Ground-state bootstrap of an anharmonic well in a magnetic field

A spinless particle of unit mass and charge moves in ℝ², with ħ = 1, in a uniform field B = 4 across the plane. H = ½(p − A)² + V, with A = ½B(−y, x) and
  V = 0.5x² + 0.25x⁴ + 0.5y² − 2x.
Bound the ground energy E₀ on both sides.

Bounds, including those on V and trial energies, are rounded outwards (lower ones down, upper ones up). Widths, growth factors and percentages come from the printed numbers, and keep two significant digits.

Expanded,
  H = 0.5p_x² + 0.5p_y² − 2xp_y + 2yp_x + 0.25x⁴ + 2.5x² + 2.5y² − 2x.
Means are averaged over the symmetry y → −y with complex conjugation. The equations of motion are
  i[H, x] = p_x + 2y
  i[H, y] = p_y − 2x
  i[H, p_x] = 2p_y − x³ − 5x + 2
  i[H, p_y] = −2p_x − 5y
and stationarity gives
  O = y: ⟨p_y⟩ − 2⟨x⟩ = 0
  O = p_x: 2⟨p_y⟩ − ⟨x³⟩ − 5⟨x⟩ + 2 = 0
  O = xy: ⟨xp_y⟩ + ⟨yp_x⟩ − 2⟨x²⟩ + 2⟨y²⟩ = 0
  O = xp_x: ⟨p_x²⟩ + 2⟨xp_y⟩ + 2⟨yp_x⟩ − ⟨x⁴⟩ − 5⟨x²⟩ + 2⟨x⟩ = 0
  O = yp_y: ⟨p_y²⟩ − 2⟨xp_y⟩ − 2⟨yp_x⟩ − 5⟨y²⟩ = 0
No operator lowers the ground energy, so ⟨O†[H, O]⟩ ≥ 0:
  O = x − iy: −⟨xp_y⟩ + ⟨yp_x⟩ + 2⟨x²⟩ + 2⟨y²⟩ + 1 ≥ 0
  O = p_x + ip_y: −2⟨p_x²⟩ − 2⟨p_y²⟩ + ⟨x³p_y⟩ + 5⟨xp_y⟩ − 5⟨yp_x⟩ − 2⟨p_y⟩ + 1.5⟨x²⟩ + 5 ≥ 0
  O = p_x − ip_y: 2⟨p_x²⟩ + 2⟨p_y²⟩ − ⟨x³p_y⟩ − 5⟨xp_y⟩ + 5⟨yp_x⟩ + 2⟨p_y⟩ + 1.5⟨x²⟩ + 5 ≥ 0
  O = p_x − ix: −⟨p_x²⟩ + 2⟨xp_y⟩ − 2⟨yp_x⟩ − ⟨x⁴⟩ − 3.5⟨x²⟩ + 2⟨x⟩ + 3 ≥ 0
  O = p_y − iy: −⟨p_y²⟩ + 2⟨xp_y⟩ − 2⟨yp_x⟩ − 5⟨y²⟩ + 3 ≥ 0

The lowest Landau level and V ≥ −1.251, which a sum of squares proves, give E₀ ≥ 0.749. With mixed moments, H equals 1.22 + v†Gv, where the positive pivots of G's Gaussian elimination show that it is a sum of squares:
  v = (p_y, ip_x, iy, x², x, 1), G = [0.5, −0.406, −1.103, 0, −1, 0; −0.406, 0.5, 1, 0.1379, 1.114, −0.3981; −1.103, 1, 2.5, 0.0843, 2.391, −0.2434; 0, 0.1379, 0.0843, 0.25, 0, −0.2358; −1, 1.114, 2.391, 0, 2.9716, −0.8621; 0, −0.3981, −0.2434, −0.2358, −0.8621, 0.997], pivots ≈ 0.50, 0.17, 0.0028, 0.14, 0.0040, 0.0096
So E₀ ≥ 1.22.

By themselves, squares O†O with O above weight 2 add nothing, since their leading terms can't cancel. They count in the rows that impose both ⟨O†O⟩ ≥ 0 and ⟨O†[H, O]⟩ ≥ 0. The weights are 1 for x and 2 for y and each momentum. The table has the least and greatest ⟨H⟩ that the constraints allow, for all O up to a weight, from exactly checked semidefinite duals. The width between them is relative to E₀ − min V ≈ 2.49.

constraints | free moments | lower | upper | width | seconds
squares only | 11 | 1.2311 | none | — | 0.01
both, weight 2 | 7 | 1.2311 | 1.265 | 0.014 | 0.03
both, weight 3 | 15 | 1.24067 | 1.24142 | 3.0×10⁻⁴ | 0.05
both, weight 4 | 24 | 1.24078995 | 1.24079012 | 6.8×10⁻⁸ | 0.2

A trial state with 46 oscillator states a mode gives E₀ ≤ 1.24078999. With constraints left out at weight 3, each bound's distance from the opposite end of the best interval, [1.24078995, 1.24078999], grows by the factor in brackets:

restriction | lower | upper
momenta appear in no product | 1.2391 (×14) | 1.265 (×38)
no O above weight 2 mixes variables | 1.23996 (×6.9) | 1.2435 (×4.3)
⟨O†[H, O]⟩ ≥ 0 only to weight 2, stationarity kept | 1.2311 (×81) | 1.265 (×38)
⟨O†O⟩ only to weight 2 | 1.2385 (×19) | 1.253 (×19)

With ⟨H⟩ at most the trial state's energy, the constraints bound other means, beside uncertified values.

mean of | certified at weight 3 | an optimum with squares only
L = xp_y − yp_x | [1.6751, 1.6763] | 1.66
x² + y² | [1.24079, 1.24124] | 1.23
x | [0.89005, 0.89019] | 0.89
x² − y² | [0.65023, 0.65068] | 0.65

The trial states (x + iy)ᵐ exp(−(x² + y²)/4v) have energies
  m = 0: 0.25/v + 5v + 0.75v² ≤ 2.273 at v = 0.22
  m = 1: 0.5/v − 2 + 10v + 2.25v² ≤ 2.581 at v = 0.21
At B = 0, weight 3 and a trial state put the ground energy in [0.22069, 0.22153], so the diamagnetic shift is in [1.019259, 1.020100]. Keeping the zero-field state adds B²⟨x² + y²⟩/8 ≈ 2.88, which is 180% above the shift's upper bound. In other fields, at weight 3:

B | E₀ | ⟨xp_y − yp_x⟩
2 | [0.53359, 0.53458] | [0.7811, 0.7834]
6 | [2.09907, 2.09971] | [2.6296, 2.6324]
8 | [3.01893, 3.01943] | [3.6074, 3.6100]